Staging in an intercalation compound, with V₂, V₃, V₄, V₅, V₆, W and μ

Each gallery of an infinite layered host is empty or full, n = 0 or 1, and full galleries must be at least 2 apart. The energy is the sum over i of w = V₂nᵢ₋₂nᵢ + V₃nᵢ₋₃nᵢ + V₄nᵢ₋₄nᵢ + V₅nᵢ₋₅nᵢ + V₆nᵢ₋₆nᵢ + Wnᵢ₋₄nᵢ₋₂nᵢ − μnᵢ. Bound the least energy per gallery, E₀, over all sequences, for (V₂, V₃, V₄, V₅, V₆, W, μ) = (1, 2, 2, 1, 1, −1, 4), (2, 1, 1, 1, 2, 2, 3) and (5, 8, 6, −1, −4, 7, 3).

A sequence is a walk v → v′ on 21 states, the last six symbols, and w(x) is the cost of appending x, with × if that is forbidden. For any function u, u(v′) − u(v) telescopes, so E₀ ≥ min [w + u(v′) − u(v)] over all steps. Any cycle's mean cost is an upper bound, and the best u reaches the minimum mean cycle.

For (1, 2, 2, 1, 1, −1, 4), no step is cheaper than appending 1 to 000000, so E₀ ≥ −4. Howard's policy iteration chooses one step p from each state, at first the cheapest. It keeps the best cycle, reroutes the states that miss it, and solves u(v) = w − (cycle mean) + u(v′) along p. The next round takes the steps of least w + u(v′). The table gives each round's p, after rerouting, and its u.

v | w(0) | w(1) | p₁ | u₁ | p₂ | u₂ | p₃ | u₃ | p₄ | u₄
000000 | 0 | −4 | 1 | −13/2 | 1 | −23/5 | 1 | −20/9 | 1 | −20/9
000001 | 0 | × | 0 | −3 | 0 | −6/5 | 0 | 8/9 | 0 | 8/9
000010 | 0 | −3 | 1 | −7/2 | 1 | −9/5 | 1 | 0 | 1 | 0
000100 | 0 | −2 | 1 | −7/2 | 1 | −8/5 | 0 | 5/9 | 0 | 5/9
000101 | 0 | × | 0 | −1 | 0 | 3/5 | 0 | 19/9 | 0 | 19/9
001000 | 0 | −2 | 1 | −7/2 | 0 | −3 | 0 | −1/3 | 0 | −1/3
001001 | 0 | × | 0 | −2 | 0 | −1/5 | 0 | 7/3 | 0 | 17/9
001010 | 0 | −2 | 1 | −3/2 | 0 | 0 | 1 | 11/9 | 1 | 11/9
010000 | 0 | −3 | 1 | −11/2 | 1 | −18/5 | 1 | −11/9 | 1 | −11/9
010001 | 0 | × | 0 | −2 | 0 | −2/5 | 0 | 7/3 | 0 | 17/9
010010 | 0 | −2 | 1 | −5/2 | 1 | −4/5 | 0 | 13/9 | 1 | 1
010100 | 0 | −1 | 1 | −5/2 | 1 | −3/5 | 0 | 5/9 | 0 | 5/9
010101 | 0 | × | 0 | 0 | 0 | 3/5 | 0 | 7/3 | 0 | 7/3
100000 | 0 | −3 | 1 | −11/2 | 0 | −4 | 0 | −4/3 | 0 | −4/3
100001 | 0 | × | 0 | −3 | 0 | −6/5 | 0 | 8/9 | 0 | 8/9
100010 | 0 | −2 | 1 | −5/2 | 0 | −1 | 0 | 13/9 | 1 | 1
100100 | 0 | −1 | 1 | −5/2 | 0 | −12/5 | 0 | 5/9 | 0 | 5/9
100101 | 0 | × | 0 | −1 | 0 | 3/5 | 0 | 19/9 | 0 | 19/9
101000 | 0 | −1 | 1 | −5/2 | 0 | −3 | 0 | −1/3 | 0 | −1/3
101001 | 0 | × | 0 | −2 | 0 | −1/5 | 0 | 7/3 | 0 | 17/9
101010 | 0 | −1 | 1 | −1/2 | 0 | 0 | 0 | 13/9 | 0 | 13/9

Gaps are relative to the full range of the energy per gallery, from the minimum to the maximum mean cycle, 8/9.
Round 1: repeating (01) gives E₀ ≤ −1/2. The worst step, 101000 → 010000, gives E₀ ≥ −11/2 + 5/2 = −3, a gap of 281%.
Round 2: repeating (01010) gives E₀ ≤ −3/5. The worst step, 010100 → 101000, gives E₀ ≥ −3 + 3/5 = −12/5, a gap of 203%.
Round 3: repeating (101000010) gives E₀ ≤ −8/9. A worst step, 010010 → 100101, gives E₀ ≥ −2 + 19/9 − 13/9 = −4/3, a gap of 50%.
Round 4: repeating (101000010) gives E₀ ≤ −8/9. Take u = u₄. Then no excess Δ = w + u(v′) − u(v) + 8/9 is negative:

v | u | Δ(0) | Δ(1)
000000 | −20/9 | 8/9 | 0
000001 | 8/9 | 0 | ×
000010 | 0 | 13/9 | 0
000100 | 5/9 | 0 | 2/9
000101 | 19/9 | 0 | ×
001000 | −1/3 | 0 | 10/9
001001 | 17/9 | 0 | ×
001010 | 11/9 | 2/9 | 0
010000 | −11/9 | 7/9 | 0
010001 | 17/9 | 0 | ×
010010 | 1 | 4/9 | 0
010100 | 5/9 | 0 | 11/9
010101 | 7/3 | 0 | ×
100000 | −4/3 | 0 | 1/9
100001 | 8/9 | 0 | ×
100010 | 1 | 4/9 | 0
100100 | 5/9 | 0 | 11/9
100101 | 19/9 | 0 | ×
101000 | −1/3 | 0 | 19/9
101001 | 17/9 | 0 | ×
101010 | 13/9 | 0 | 7/9

Δ vanishes along 010101 → 101010 → 010100 → 101000 → 010000 → 100001 → 000010 → 000101 → 001010 → 010101, which repeats (000010101), with spacings 5, 2 and 2, so E₀ = (2V₂ + V₄ + V₅ + W − 3μ)/9 = −8/9. No other cycle ties. A cheapest fault, …(000010101) 0000101000010101 (000010101)…, pays 2/9 on 001010 → 010100. Now vary μ alone. As E₀ is concave, certificates at the crossings and limits (not shown) prove the whole table.

a ground state | E₀ | range
(0) | 0 | μ ≤ 0
(0000001) | −μ/7 | 0 ≤ μ ≤ 7/5
(000000101) | (1 − 2μ)/9 | 7/5 ≤ μ ≤ 11/4
(0000101) | (2 − 2μ)/7 | 11/4 ≤ μ ≤ 10/3
(000010101) | (4 − 3μ)/9 | 10/3 ≤ μ ≤ 35/6
(0010101) | (7 − 3μ)/7 | 35/6 ≤ μ ≤ 7
(01) | (3 − μ)/2 | μ ≥ 7

For (2, 1, 1, 1, 2, 2, 3), no step is cheaper than appending 1 to 000000, so E₀ ≥ −3.

v | w(0) | w(1) | p₁ | u₁ | p₂ | u₂ | p₃ | u₃
000000 | 0 | −3 | 1 | −1/7 | 1 | −9/7 | 1 | −9/7
000001 | 0 | × | 0 | 16/7 | 0 | 8/7 | 0 | 8/7
000010 | 0 | −1 | 1 | 12/7 | 0 | 4/7 | 0 | 4/7
000100 | 0 | −2 | 1 | 0 | 1 | 0 | 1 | 0
000101 | 0 | × | 0 | 15/7 | 0 | 15/7 | 0 | 2
001000 | 0 | −2 | 1 | −2/7 | 1 | −2/7 | 1 | −2/7
001001 | 0 | × | 0 | 10/7 | 0 | 10/7 | 0 | 10/7
001010 | 0 | 2 | 0 | 11/7 | 0 | 11/7 | 0 | 10/7
010000 | 0 | −2 | 1 | 6/7 | 1 | −2/7 | 1 | −2/7
010001 | 0 | × | 0 | 8/7 | 0 | 8/7 | 0 | 8/7
010010 | 0 | 0 | 0 | 6/7 | 0 | 6/7 | 0 | 6/7
010100 | 0 | −1 | 1 | 1 | 1 | 1 | 0 | 6/7
010101 | 0 | × | 0 | 15/7 | 0 | 15/7 | 0 | 2
100000 | 0 | −1 | 1 | 13/7 | 0 | −5/7 | 0 | −5/7
100001 | 0 | × | 0 | 16/7 | 0 | 8/7 | 0 | 8/7
100010 | 0 | 1 | 0 | 4/7 | 0 | 4/7 | 0 | 4/7
100100 | 0 | 0 | 0 | 2/7 | 0 | 2/7 | 0 | 2/7
100101 | 0 | × | 0 | 15/7 | 0 | 15/7 | 0 | 2
101000 | 0 | 0 | 0 | 10/7 | 0 | 2/7 | 0 | 2/7
101001 | 0 | × | 0 | 10/7 | 0 | 10/7 | 0 | 10/7
101010 | 0 | 4 | 0 | 11/7 | 0 | 11/7 | 0 | 10/7

Gaps are relative to the full range, 18/7.
Round 1: repeating (1000100) gives E₀ ≤ −4/7. The worst step, 100000 → 000000, gives E₀ ≥ −1/7 − 13/7 = −2, a gap of 56%.
Round 2: repeating (1000100) gives E₀ ≤ −4/7. The worst step, 010100 → 101000, gives E₀ ≥ 2/7 − 1 = −5/7, a gap of 5.6%.
Round 3: repeating (1000100) gives E₀ ≤ −4/7. Take u = u₃. Then no excess Δ = w + u(v′) − u(v) + 4/7 is negative:

v | u | Δ(0) | Δ(1)
000000 | −9/7 | 4/7 | 0
000001 | 8/7 | 0 | ×
000010 | 4/7 | 0 | 1
000100 | 0 | 2/7 | 0
000101 | 2 | 0 | ×
001000 | −2/7 | 4/7 | 0
001001 | 10/7 | 0 | ×
001010 | 10/7 | 0 | 22/7
010000 | −2/7 | 1/7 | 0
010001 | 8/7 | 0 | ×
010010 | 6/7 | 0 | 12/7
010100 | 6/7 | 0 | 1/7
010101 | 2 | 0 | ×
100000 | −5/7 | 0 | 10/7
100001 | 8/7 | 0 | ×
100010 | 4/7 | 0 | 3
100100 | 2/7 | 0 | 12/7
100101 | 2 | 0 | ×
101000 | 2/7 | 0 | 10/7
101001 | 10/7 | 0 | ×
101010 | 10/7 | 0 | 36/7

Δ vanishes along 001001 → 010010 → 100100 → 001000 → 010001 → 100010 → 000100 → 001001, which repeats (0001001), with spacings 4 and 3, so E₀ = (V₃ + V₄ − 2μ)/7 = −4/7. No other cycle ties. A cheapest fault, …(0001001) 00010001001 (0001001)…, pays 2/7 on 000100 → 001000. Now vary μ alone.

a ground state | E₀ | range
(0) | 0 | μ ≤ 0
(0000001) | −μ/7 | 0 ≤ μ ≤ 7/4
(0000001001) | (1 − 2μ)/10 | 7/4 ≤ μ ≤ 13/6
(0001001) | (2 − 2μ)/7 | 13/6 ≤ μ ≤ 25/4
(00101) | (5 − 2μ)/5 | 25/4 ≤ μ ≤ 15
(0010101) | (10 − 3μ)/7 | 15 ≤ μ ≤ 29
(01) | (7 − μ)/2 | μ ≥ 29

For (5, 8, 6, −1, −4, 7, 3), no step is cheaper than appending 1 to 100000, so E₀ ≥ −4 − 3 = −7.

v | w(0) | w(1) | p₁ | u₁ | p₂ | u₂ | p₃ | u₃
000000 | 0 | −3 | 1 | −7/5 | 1 | −11/6 | 1 | −11/6
000001 | 0 | × | 0 | 4/5 | 0 | 0 | 0 | 0
000010 | 0 | 2 | 0 | 0 | 0 | −7/6 | 0 | −7/6
000100 | 0 | 5 | 0 | −4/5 | 0 | −7/3 | 0 | −7/3
000101 | 0 | × | 0 | 4/5 | 0 | 0 | 0 | 0
001000 | 0 | 3 | 0 | −8/5 | 0 | −7/2 | 0 | −7/2
001001 | 0 | × | 0 | 4/5 | 0 | 0 | 0 | 0
001010 | 0 | 15 | 0 | 0 | 0 | −7/6 | 0 | −7/6
010000 | 0 | −4 | 1 | −12/5 | 0 | −14/3 | 0 | −14/3
010001 | 0 | × | 0 | 2/5 | 0 | 1/3 | 0 | 0
010010 | 0 | 1 | 0 | 0 | 0 | −7/6 | 0 | −7/6
010100 | 0 | 4 | 0 | −4/5 | 0 | −7/3 | 0 | −7/3
010101 | 0 | × | 0 | 4/5 | 0 | 0 | 0 | 0
100000 | 0 | −7 | 1 | −27/5 | 1 | −35/6 | 1 | −35/6
100001 | 0 | × | 0 | 4/5 | 0 | 0 | 0 | 0
100010 | 0 | −2 | 1 | −2/5 | 1 | −5/6 | 0 | −7/6
100100 | 0 | 1 | 0 | −4/5 | 0 | −7/3 | 0 | −7/3
100101 | 0 | × | 0 | 4/5 | 0 | 0 | 0 | 0
101000 | 0 | −1 | 0 | −8/5 | 0 | −7/2 | 0 | −7/2
101001 | 0 | × | 0 | 4/5 | 0 | 0 | 0 | 0
101010 | 0 | 11 | 0 | 0 | 0 | −7/6 | 0 | −7/6

Gaps are relative to the full range, 20/3.
Round 1: repeating (00010) gives E₀ ≤ −4/5. The worst step, 010000 → 100000, gives E₀ ≥ −27/5 + 12/5 = −3, a gap of 33%.
Round 2: repeating (000001) gives E₀ ≤ −7/6. The worst step, 100010 → 000100, gives E₀ ≥ −7/3 + 5/6 = −3/2, a gap of 5.0%.
Round 3: repeating (000001) gives E₀ ≤ −7/6. Take u = u₃. Then no excess Δ = w + u(v′) − u(v) + 7/6 is negative:

v | u | Δ(0) | Δ(1)
000000 | −11/6 | 7/6 | 0
000001 | 0 | 0 | ×
000010 | −7/6 | 0 | 13/3
000100 | −7/3 | 0 | 17/2
000101 | 0 | 0 | ×
001000 | −7/2 | 0 | 23/3
001001 | 0 | 0 | ×
001010 | −7/6 | 0 | 52/3
010000 | −14/3 | 0 | 11/6
010001 | 0 | 0 | ×
010010 | −7/6 | 0 | 10/3
010100 | −7/3 | 0 | 15/2
010101 | 0 | 0 | ×
100000 | −35/6 | 31/6 | 0
100001 | 0 | 0 | ×
100010 | −7/6 | 0 | 1/3
100100 | −7/3 | 0 | 9/2
100101 | 0 | 0 | ×
101000 | −7/2 | 0 | 11/3
101001 | 0 | 0 | ×
101010 | −7/6 | 0 | 40/3

Δ vanishes along 000001 → 000010 → 000100 → 001000 → 010000 → 100000 → 000001, which repeats (000001), which is stage 6, so E₀ = (V₆ − μ)/6 = −7/6. No other cycle ties. A cheapest fault, …(000001) 00001000001 (000001)…, pays 11/6 on 010000 → 100001. Now vary μ alone.

a ground state | E₀ | range
(0) | 0 | μ ≤ −4
(000001) | (−4 − μ)/6 | −4 ≤ μ ≤ 7
(000101) | (3 − 2μ)/6 | 7 ≤ μ ≤ 51/2
(00101) | (11 − 2μ)/5 | 51/2 ≤ μ ≤ 48
(01) | (14 − μ)/2 | μ ≥ 48